Ground state of a quantum graph with one independent loop and five Dirichlet ends

The wires are BE, DG, AO, AO, DO, IO of length 1; AB, BC, CD, CF, FH, FI, HI, HO of length 3. On each, the Hamiltonian is −d²/dx². At an end marked O, ψ = 0. At the vertices A to I, ψ is continuous and its outgoing slopes add up to zero. Bound the lowest level λ₁.

Bounds are rounded outwards (lower ones down, upper ones up), and the tabulated energies are rounded up. Gaps come from the printed bounds.

The total length is 30, and cutting BE or DG would isolate a part from O, so rearrangement onto an interval with one free end gives λ₁ ≥ π²/3600 ≥ 0.00274.

The torsion function w solves −w″ = 1. Its vertex values, named after the vertices, obey Σ(own − neighbour's)/ℓ = Σℓ/2, summed over a vertex's wires, of lengths ℓ:

14A − 2B = 15
−2A + 10B − 2C − 6E = 21
−2B + 6C − 2D − 2F = 27
−2C + 14D − 6G = 15
−2B + 2E = 1
−2C + 6F − 2H − 2I = 27
−2D + 2G = 1
−2F + 6H − 2I = 27
−2F − 2H + 10I = 21

So (A, B, C, D, E, F, G, H, I) = (572, 2774, 3008, 1121, 2856, 2915, 1203, 2163, 1360)/164.

wire | ℓ | w, with x from the first end | maximum | ∫w | ∫w²
AB | 3 | 143/41 + 245x/41 − x²/2 | 16.91 at B | 1347/41 | 405.20
BC | 3 | 1387/82 + 81x/41 − x²/2 | 18.87 at x = 81/41 | 55.13 | 1014.10
BE | 1 | 1387/82 + x − x²/2 | 714/41 at E | 17.25 | 297.51
CD | 3 | 752/41 − 383x/164 − x²/2 | 752/41 at C | 40.02 | 567.17
CF | 3 | 752/41 + 215x/164 − x²/2 | 19.20 at x = 215/164 | 56.42 | 1061.63
DG | 1 | 1121/164 + x − x²/2 | 7.335 at G | 7.17 | 51.41
FH | 3 | 2915/164 − 7x/246 − x²/2 | 17.77 at F | 48.70 | 796.00
FI | 3 | 2915/164 − 817x/492 − x²/2 | 17.77 at F | 41.35 | 592.77
HI | 3 | 2163/164 − 65x/492 − x²/2 | 13.19 at H | 34.47 | 402.45
AO | 1 | 143/41 − 245x/82 − x²/2 | 143/41 at A | 1.83 | 4.35
AO | 1 | 143/41 − 245x/82 − x²/2 | 143/41 at A | 1.83 | 4.35
DO | 1 | 1121/164 − 1039x/164 − x²/2 | 6.835 at D | 3.50 | 16.15
HO | 3 | 2163/164 − 475x/164 − x²/2 | 13.19 at H | 22.03 | 205.65
IO | 1 | 340/41 − 639x/82 − x²/2 | 340/41 at I | 4.23 | 23.62

For a positive function, the least value of −w″/w is a lower bound (Barta), so λ₁ ≥ 1/max w ≥ 0.05208. As a trial state, w gives λ₁ ≤ ∫w/∫w² ≈ 366.78/5442.4, at most 0.06740.

A bound on λ₂ comes from the trace of the Green function. Between vertices it is the inverse R of the conductance matrix, and 492R has the lower triangle

A: 232
B: 148 1036
C: 64 448 832
D: 16 112 208 421
E: 148 1036 448 112 1528
F: 28 196 364 91 196 805
G: 16 112 208 421 112 91 913
H: 12 84 156 39 84 345 39 675
I: 8 56 104 26 56 230 26 204 382

Setting ψ = 0 at all vertices lowers no level, and reduces Σ1/λₙ by T = Σℓ(Rᵤᵤ + Rᵤᵥ + Rᵥᵥ)/3 = (4248 + 6948 + 3600 + 4383 + 6003 + 1755 + 5475 + 4251 + 3783 + 232 + 232 + 421 + 2025 + 382)/1476 = 21869/738. It leaves the lowest levels π²/9 and π²/9. So 1/λ₁ ≤ T + 9/π², or λ₁ ≥ 0.03273, and 1/λ₂ ≤ T + 18/π² − 1/0.06740, or λ₂ ≥ 0.0601. That fails to clear 0.06740.

Grounding one more vertex (ψ = 0 there) gives a lowest level of at most λ₂. The new torsion function peaks at 18.49 for A, 14.74 for B, 87/8 for C, 16.85 for D, 15.81 for E, 301/23 for F, 17.99 for G, 16.41 for H and 17.02 for I. With C grounded it has A = 27/13, B = 183/26, D = 9/4, E = 98/13, F = 39/4, G = 11/4, H = 39/4, I = 6 and peaks on FH, so Barta gives λ₂ ≥ 0.0919.

With more digits, the energy of w is 366.7805/5442.387 ≈ 0.0673933, and its variance is 30/5442.387 − 0.0673933² ≈ 0.0009704. Temple's bound is 0.0673933 − 0.0009704/(0.0919 − 0.0673933), so λ₁ ≥ 0.02779, no better than Barta's 0.05208. Each further step solves −v″ = w and replaces w by v. The table gives its energy and variance, and Temple's bound both with λ₂ ≥ 0.0919 and with λ₂ ≥ 0.134, which an exact count of levels proves.

step | upper | variance | lower, with 0.0919 | with 0.134 | smaller gap/upper | time so far
1 | 0.06740 | 0.0009704 | 0.02779 | 0.05282 | 22% | <1 ms
2 | 0.066181 | 1.084×10⁻⁵ | 0.06575 | 0.06602 | 0.24% | 2 ms
3 | 0.0661246 | 9.7×10⁻⁷ | 0.066086 | 0.066110 | 0.022% | 4 ms
4 | 0.06611513 | 1.99×10⁻⁷ | 0.0661074 | 0.0661121 | 0.0046% | 6 ms